From density inequalities to an energy bound: the lawrencium atom

The lawrencium atom has 103 electrons and a fixed nucleus, with H = Σᵢ(−½∇ᵢ² − 103/rᵢ) + W (continuum, nonrelativistic, atomic units), where W sums 1/rᵢⱼ over 5253 pairs. A state with density ρ has kinetic energy T ≥ K∫ρ^(5/3) with K = 2.235 (Lieb–Thirring, with Frank, Hundertmark, Jex and Nam's constant), and ⟨W⟩ ≥ D(ρ) − C∫ρ^(4/3) with C = 1.68 (Lieb–Oxford), where D is the Hartree energy. Use them to bound Lr's lowest energy E.

Bounds are rounded outwards (lower ones down, upper ones up). Gaps and percentages come from the printed numbers.

The Hartree–Fock determinant [Rn] 5f¹⁴ 6d² 7s ⁴F gives E ≤ −33557. It has T = 33558 against K∫ρ^(5/3) = 25015, and a repulsion 520 below its Hartree energy against the allowance C∫ρ^(4/3) = 1143 (ρ spherically averaged). So Lieb–Thirring gives away 8543, or 25% of T, and Lieb–Oxford 623.

Without W, Lieb–Thirring gives E ≥ −1.471 × 103² × 103^(1/3) ≥ −73154, where the exact shells give −103²(2/2 + 8/8 + 18/18 + 32/32 + 43/50) ≥ −51560. To keep W, use D(ρ) ≥ ∫Vρ − D(σ), which drops D(ρ − σ) ≥ 0. Here σ is a sum of Gaussians of charges q and radii a, with the potential V = Σq erf(r/a)/r. Then E ≥ 103μ − D(σ) + ∫min[Kρ^(5/3) − Cρ^(4/3) − (103/r − V + μ)ρ], minimized over ρ at each point. With (q, a) = (3, 0.011), (16.2, 0.054), (40.8, 0.18), (40.3, 0.59) and μ = −1.5, E ≥ −50625. That beats the bare shells by 935.

Instead, apply Lieb–Thirring only to a share ε of T, just to tame the concave term, and keep the rest exact. As f(ρ) = εKρ^(5/3) − Cρ^(4/3) ≥ −C²ρ/(4εK), that costs about εT + 103C²/(4εK) = 33558ε + 32.5/ε, which suggests ε ≈ 0.031. The full bound is best at ε = 0.03, which leaves 103 electrons in h = −0.485∇² − 103/r + V − C²/(0.12K), a shift of about 10.5. Then (q, a) = (2.1, 0.011), (12.1, 0.054), (34.2, 0.18), (35.2, 0.52), (17.9, 1.3) gives D(σ) ≤ 13140.05 (the unrounded sum of self-energies near 160, 1082, 2592, 951, 98.3 and cross terms near 520, 449, 160, 32.6, 2485, 919, 188, 2469, 526, 508) and, per electron, the lower bounds 1s² −4782.96, 2s² −851.02, 2p⁶ −826.01, 3s² −228.54, 3p⁶ −216.15, 3d¹⁰ −192.59, 4s² −67.92, 4p⁶ −61.97, 4d¹⁰ −50.71, 4f¹⁴ −35.23, 5s² −22.68, 5p⁶ −20.24, 5d¹⁰ −15.91, 6s² −11.95, 6p⁶ −11.32, 5f¹⁴ −10.89, 7s² −10.77, 7p −10.70, so E ≥ −22014.30 − 13140.05 ≥ −35155.

A better line under f is a tangent to its convex envelope g, taken at the local value of σ: f(ρ) ≥ g(σ) + g′(σ)(ρ − σ). For ε = 0.046, g = f above ρ = (C/(2εK))³ = 545, where the determinant has about 26 electrons. Now h = −0.477∇² − 103/r + V + g′(σ), with (q, a) = (1.1, 0.0079), (4.6, 0.03), (13.8, 0.081), (34, 0.21), (36, 0.6), (12.3, 1.6). The tables give its terms at a few radii (adding V's parts as rounded), and then its filled levels beside the unscreened ones.

r | σ | V | g′(σ)
0.01 | 113000 | 102 + 167 + 191 + 183 + 68 + 9 = 720 | 292
0.03 | 16000 | 37 + 129 + 184 + 181 + 68 + 9 = 608 | 52.4
0.1 | 1570 | 11 + 46 + 127 + 170 + 67 + 9 = 430 | −2.89
0.3 | 109 | 4 + 15 + 46 + 108 + 62 + 9 = 244 | −6.86
1 | 2.23 | 1.1 + 4.6 + 13.8 + 34.0 + 35.3 + 7.7 = 96.5 | −6.86
3 | 0.016 | 0.4 + 1.5 + 4.6 + 11.3 + 12.0 + 4.1 = 33.9 | −6.86
10 | under 0.001 | 0.1 + 0.5 + 1.4 + 3.4 + 3.6 + 1.2 = 10.2 | −6.86

subshell | electrons | −103²/(1.908n²) | determinant's orbital energy | level ≥
1s | 2 | −5560 | −4696 | −4602.12
2s | 2 | −1390 | −840 | −827.13
2p | 6 | −1390 | −815 | −804.60
3s | 2 | −618 | −222 | −221.70
3p | 6 | −618 | −210 | −210.32
3d | 10 | −618 | −187 | −189.13
4s | 2 | −348 | −60.8 | −63.42
4p | 6 | −348 | −54.8 | −57.85
4d | 10 | −348 | −43.4 | −47.37
4f | 14 | −348 | −27.6 | −32.49
5s | 2 | −222 | −14.1 | −18.91
5p | 6 | −222 | −11.5 | −16.58
5d | 10 | −222 | −6.86 | −12.41
6s | 2 | −154 | −1.97 | −8.33
6p | 6 | −154 | −1.16 | −7.72
5f | 14 | −222 | −1.15 | −7.39
7s | 2 | −113 | −0.177 | −7.06
7p | 1 | −113 | empty | −7.00

With D(σ) ≤ 13222.59 (the unrounded sum of self-energies near 61.1, 281, 938, 2196, 862, 37.7 and cross terms near 184, 210, 201, 74.5, 9.54, 829, 832, 311, 39.9, 2352, 926, 120, 2173, 292, 292) and ∫[σg′(σ) − g(σ)] ≤ 468.27, E ≥ −21134.18 − 13222.59 − 468.27 ≥ −34826. Other shares, with σ refitted, give:

ε | constant shift: E ≥ | tangent: E ≥ | gain
0.01 | −36634 | −36619 | 15
0.02 | −35349 | −35255 | 94
0.09 | −36678 | −35069 | 1609
0.2 | −41473 | −36087 | 5386

Evaluating each step in the determinant splits the gap (uncertified):

step | constant, ε = 0.03 | tangent, ε = 0.046
Lieb–Oxford | 623 | 623
Lieb–Thirring on εT | 256 | 393
replacing f by a line | 691 | 235
D(ρ − σ) | 7 | 3
the rest (orbital relaxation, mesh and rounding) | 21 | 15

The pointwise, constant and tangent bounds miss the determinant by 51%, 4.8% and 3.8% of its energy. In the last, Lieb–Oxford causes 49% of the gap. The bound −34826 closes 93% of the bare shells' gap. Onsager's smearing, which needs no share of T, gives the best bound, E ≥ −34066. The pointwise, constant and tangent bounds took 0.5, 1 and 9 seconds, but the constant one started from the σ of Onsager's bound, which took 8.